Lowest level of a polyomino of 15 squares with free and repulsive walls

A B · · ·
C D E F G
H I J K ·
L M N O ·

In the union of these 15 unit squares, a particle has the energy ∫|∇ψ|² + ∮αψ², so that ∂ψ/∂n + αψ = 0 on the boundary. Here α = 3 along the bottom of G; and α = 0 (free, or Neumann) on every other wall. Bound the lowest eigenvalue λ, in the continuum. How does λ respond to a change of one wall?

Bounds are rounded outwards (lower ones down, upper ones up). Gaps come from the printed bounds.

A constant ψ gives λ ≤ (3×1)/15 = 1/5. Along a straight run of squares, the energy per unit probability is at least the lowest level of an interval with the same length and end coefficients.

direction | runs | length | α at the ends | level ≥
along x | AB | 2 | 0, 0 | 0
along x | CDEFG | 5 | 0, 0 | 0
along x | HIJK, LMNO | 4 | 0, 0 | 0
along y | ACHL, BDIM | 4 | 0, 0 | 0
along y | EJN, FKO | 3 | 0, 0 | 0
along y | G | 1 | 0, 3 | 1.4219

No square's two runs are cheaper than A's, so slicing gives only λ ≥ 0.

From above, try a piecewise bilinear ψ with these corner values:

20 20 20  ·  ·  ·
20 20 18 13  8  6
20 19 17 14  7  1
20 19 18 15 15  ·
20 19 18 16 16  ·

Summed over A to O, ∫|∇ψ|² = (0 + 16 + 4 + 30 + 100 + 220 + 166 + 6 + 16 + 60 + 244 + 6 + 6 + 40 + 6)/6 = 460/3 and ∫ψ² = (14400 + 13696 + 14044 + 12336 + 8698 + 4078 + 1168 + 13692 + 11998 + 9246 + 5962 + 13692 + 12324 + 10120 + 8652)/36 = 77053/18. The integral of ψ² is 19 where α = 3. So λ ≤ 3786/77053 ≤ 0.04914.

Hersch's method gives each shared edge its own number p, and adds p∫ψ² over that edge to the energy on one side and −p∫ψ² on the other, which changes nothing in total. Each square then separates into intervals with these Robin coefficients at their ends (α at walls), and λ is at least the lowest square's level. The table gives each interval's two coefficients and its ground state, with rounded constants and coordinates measured within the square, and adds up the exact levels, each rounded down.

square | x ends: ground state | y ends: ground state | level ≥
A | (0, 0.023): cos(0.151x) | (0.011, 0): cos(0.105(1−y)) | 0.0228 + 0.0109 = 0.0337
B | (−0.023, 0): cosh(0.152(1−x)) | (0.058, 0): cos(0.239(1−y)) | −0.0232 + 0.0568 = 0.0336
C | (0, 0.034): cos(0.183x) | (0.011, −0.011): exp(0.011y) | 0.0336 − 0.0002 = 0.0334
D | (−0.034, 0.136): cos(0.307x + 0.11) | (−0.001, −0.058): cosh(0.245y − 0.0041) | 0.0941 − 0.0602 = 0.0339
E | (−0.136, 0.251): cos(0.279x + 0.45) | (−0.044, 0): cosh(0.211(1−y)) | 0.0778 − 0.0447 = 0.0331
F | (−0.251, 0.974): sin(0.619(1−x) + 0.57) | (−0.314, 0): cosh(0.591(1−y)) | 0.3836 − 0.3498 = 0.0338
G | (−0.974, 0): cosh(1.18(1−x)) | (3, 0): cos(1.19(1−y)) | −1.3877 + 1.4219 = 0.0342
H | (0, 0.043): cos(0.206x) | (0.002, −0.011): cosh(0.0951y + 0.021) | 0.0423 − 0.0091 = 0.0332
I | (−0.043, 0.09): cos(0.206x + 0.21) | (−0.01, 0.001): cosh(0.0951(1−y) + 0.011) | 0.0424 − 0.0091 = 0.0333
J | (−0.09, 0.144): cos(0.201x + 0.42) | (−0.049, 0.044): cosh(0.0847(1−y) + 0.58) | 0.0403 − 0.0072 = 0.0331
K | (−0.144, 0): cosh(0.389(1−x)) | (−0.088, 0.314): cos(0.429y + 0.20) | −0.1512 + 0.1843 = 0.0331
L | (0, 0.036): cos(0.189x) | (0, −0.002): cosh(0.0447y) | 0.0355 − 0.0021 = 0.0334
M | (−0.036, 0.062): cos(0.154x + 0.23) | (0, 0.01): cos(0.0998y) | 0.0235 + 0.0099 = 0.0334
N | (−0.062, 0.051): cosh(0.119(1−x) + 0.46) | (0, 0.049): cos(0.220y) | −0.0143 + 0.0482 = 0.0339
O | (−0.051, 0): cosh(0.228(1−x)) | (0, 0.088): cos(0.292y) | −0.0519 + 0.0854 = 0.0335

Hence λ ≥ 0.0331, set by E, J and K. Subdividing tightens this. Each row below uses the optimal p on its grid for the lower bound, and Rayleigh–Ritz with piecewise biquadratic functions for the upper one. Graded parts grow as 1:3:5:… from both ends.

parts per side | numbers p | functions | lower | upper | gap/upper | time
1 | 21 | 79 | 0.0335 | 0.0414 | 19% | 6 ms
2 equal | 102 | 277 | 0.0364 | 0.0402 | 9.5% | 10 ms
4 graded | 444 | 1033 | 0.0384 | 0.0395 | 2.8% | 30 ms
8 graded | 1848 | 3985 | 0.03910 | 0.03939 | 0.74% | 0.1 s
16 graded | 7536 | 15649 | 0.039288 | 0.039361 | 0.19% | 0.6 s

With a single wall changed, the same two methods give these enclosures of λ, for six of the eight walls.

wall | α | lower | upper
right of KO | 0 → ∞ | 0.1111 | 0.1115
top of EFG | 0 → ∞ | 0.1611 | 0.1655
right of B | 0 → ∞ | 0.1380 | 0.1414
bottom of LMNO | 0 → ∞ | 0.2238 | 0.2240
top of AB | 0 → ∞ | 0.1362 | 0.1365
left of ACHL | 0 → ∞ | 0.2684 | 0.2688